The dipole moment μ_z of SiP from density matrices under an energy cap

SiP has a bond of 2.08 Å, with z pointing from Si to P. Ĥ is the Coulomb Hamiltonian of 9 electrons (20 more are frozen) in 8 orbitals: 7σ² 8σ² 9σ² 3π³ of Hartree–Fock (ROHF) in cc-pVTZ, and the 3 virtual combinations closest to the STO-3G space. Its rounded integrals define a finite-basis problem, not the continuum one. Energies are in mEh, with totals counted from E(ROHF) = −629.621 Eh. The spin-averaged Fock levels are 7σ −792 (68% on P), 8σ −526 (58% on Si), 9σ −345 (54% on Si), 3π −322/−189, 4π 146/158 and 10σ 428 (56% on Si). Percentages are uncertified weights of orbitals on atoms and, below, of vectors in excitations i → a of the ROHF determinant (only the largest are listed).

ψ is the lowest of 588 ²B₂ states (in C₂v), and A is the dipole moment μ_z, Σqz over all charges q, about the centre of nuclear charge (in D). Operators are projected on these states. Enclose ⟨A⟩ in ψ by semidefinite programs over the 352 elements of the spin-averaged one- and two-electron density matrices, given the electron number N, the spin S and an upper bound U on the energy. Only the mean of S² is imposed, which is weaker than working in the state of largest S_z. Bounds are rounded outwards. Widths are taken from the printed bounds; other table entries, intermediate steps and diagnostics use unrounded values.

The one-electron matrix of A has the rounded eigenvalues −7.84, −4.12, −4.11, −2.29, 2.56, 4.58, 4.68, 8.57, and the frozen electrons add 3.44. Filling the unrounded ones from either end with 5 up spins and 4 down spins gives A₋ = −30.8 ≤ A ≤ A₊ = 42. Shell by shell, ROHF gives 3.444 (frozen electrons) − 2×1.739 (7σ) + 2×0.703 (8σ) + 2×1.327 (9σ) − 3×1.803 (3π) ≈ −1.38. Every state has ⟨O†O⟩ ≥ 0 for O ~ aa (D), a†a† (Q) and a†a (G), and ⟨O†O + OO†⟩ ≥ 0 for aaa (T1) and a†aa (T2). For O ~ a†a that keep its spin and spatial symmetry, the eigenstate ψ also obeys 8 Brillouin equations ⟨[Ĥ, O]⟩ = 0 (B) and, being the lowest, stability, ⟨[O†, [Ĥ, O]]⟩ ≥ 0 (St). So ⟨A⟩ lies between the extremes of A over all density matrices that pass these tests and have ⟨Ĥ⟩ ≤ U; no gap is needed. With U = −58.47, from full CI, verified dual solutions give these intervals, whose widths are in units of 0.506, the distance from ROHF's −1.382 to the uncertified true −0.876:
conditions | largest block | seconds | energy ≥ | ⟨A⟩ | width
D and occupations ≤ 2 | 16 | 0.37 | −2852 | [−30.1, 31.1] | 120
DQ | 16 | 0.47 | −664 | [−12.6, 14.7] | 54
DQG | 24 | 1.1 | −95 | [−5.6, 3.1] | 17
DQG + B | 24 | 1.0 | −95 | [−3.4, 1.0] | 8.7
DQG + T1 + T2 | 160 | 25 | −68.3 | [−3.4, 1.1] | 8.9
DQG + T1 + T2 + B | 160 | 22 | −68.3 | [−2.3, −0.1] | 4.3

B removes 49% of the DQG width. It cannot raise the energy bound, since the relaxed set is closed under orbital rotations. T1 and T2 take the distance from that bound to U from 36.53 to 9.83, for which a square-root law predicts a width of 8.7×√(9.83/36.53) ≈ 4.5; it is 4.5. Keeping occupations between 0 and 2, DQG + B gives [−3.9, 1.3] without D, [−3.9, 2.0] without Q and [−7.6, 12.7] without G.

On states of this N and S, with the squares O†O sorted by O's spin, the DQG certificates read, with rounded multipliers, A + 5.6 ⪰ 0.0664(U − Ĥ) + squares, whose mean in ψ includes 59% from singlet G, 12% from singlet D and 12% from singlet Q; and 3.1 − A ⪰ 0.0576(U − Ĥ) + squares, whose mean in ψ includes 65% from singlet G, 12% from singlet Q and 12% from triplet G. DQG's extreme one-electron density matrices (uncertified) differ most in:
element | of A | at the minimum | in ψ | at the maximum
9σ | 1.33 | 1.373 | 1.974 | 1.810
3π (one orbital) | −2.31 | 1.752 | 0.989 | 1.422
8σ–9σ | 6.18 | −0.170 | −0.007 | 0.049
3π–4π | 3.97 | −0.034 | 0.042 | 0.179
The minimum has |⟨[Ĥ, O]⟩| = 200 for the rotation of 3π into 4π, and a violated doublet T2 condition, led by a†(4π) a(4π) a(3π). The maximum has |⟨[Ĥ, O]⟩| = 250 for the rotation of 9σ into 10σ, and a violated doublet T2 condition, led by a†(4π) a(4π) a(3π).

Looser caps give these intervals, beside the extremes over genuine states under the same cap:
cap U | all ²B₂ states (uncertified) | DQG | DQG + B | DQG + B + St
none | – | [−30.8, 42.0] | [−25.4, 40.1] | [−12.1, 18.7]
0 (ROHF) | [−5.8, 4.1] | [−8.5, 5.8] | [−4.7, 2.5] | [−4.7, 2.5]
−54.8 (CISD) | [−2.1, 0.4] | [−5.8, 3.3] | [−3.5, 1.1] | [−3.5, 1.1]
−58.47 (full CI) | [−0.926, −0.827] | [−5.6, 3.1] | [−3.4, 1.0] | [−3.4, 1.0]

Under the ROHF cap, DQG + B gives a narrower interval than perfect knowledge of which density matrices belong to states would. With no cap, B and St leave 42% of DQG's interval, and B alone 90%. Every interval contains the ROHF value, −1.38, so the direction of the correlation shift is not decided. ⟨A⟩ is negative, as DQG + T1 + T2 + B is the first to prove, so that the P end is the negative one.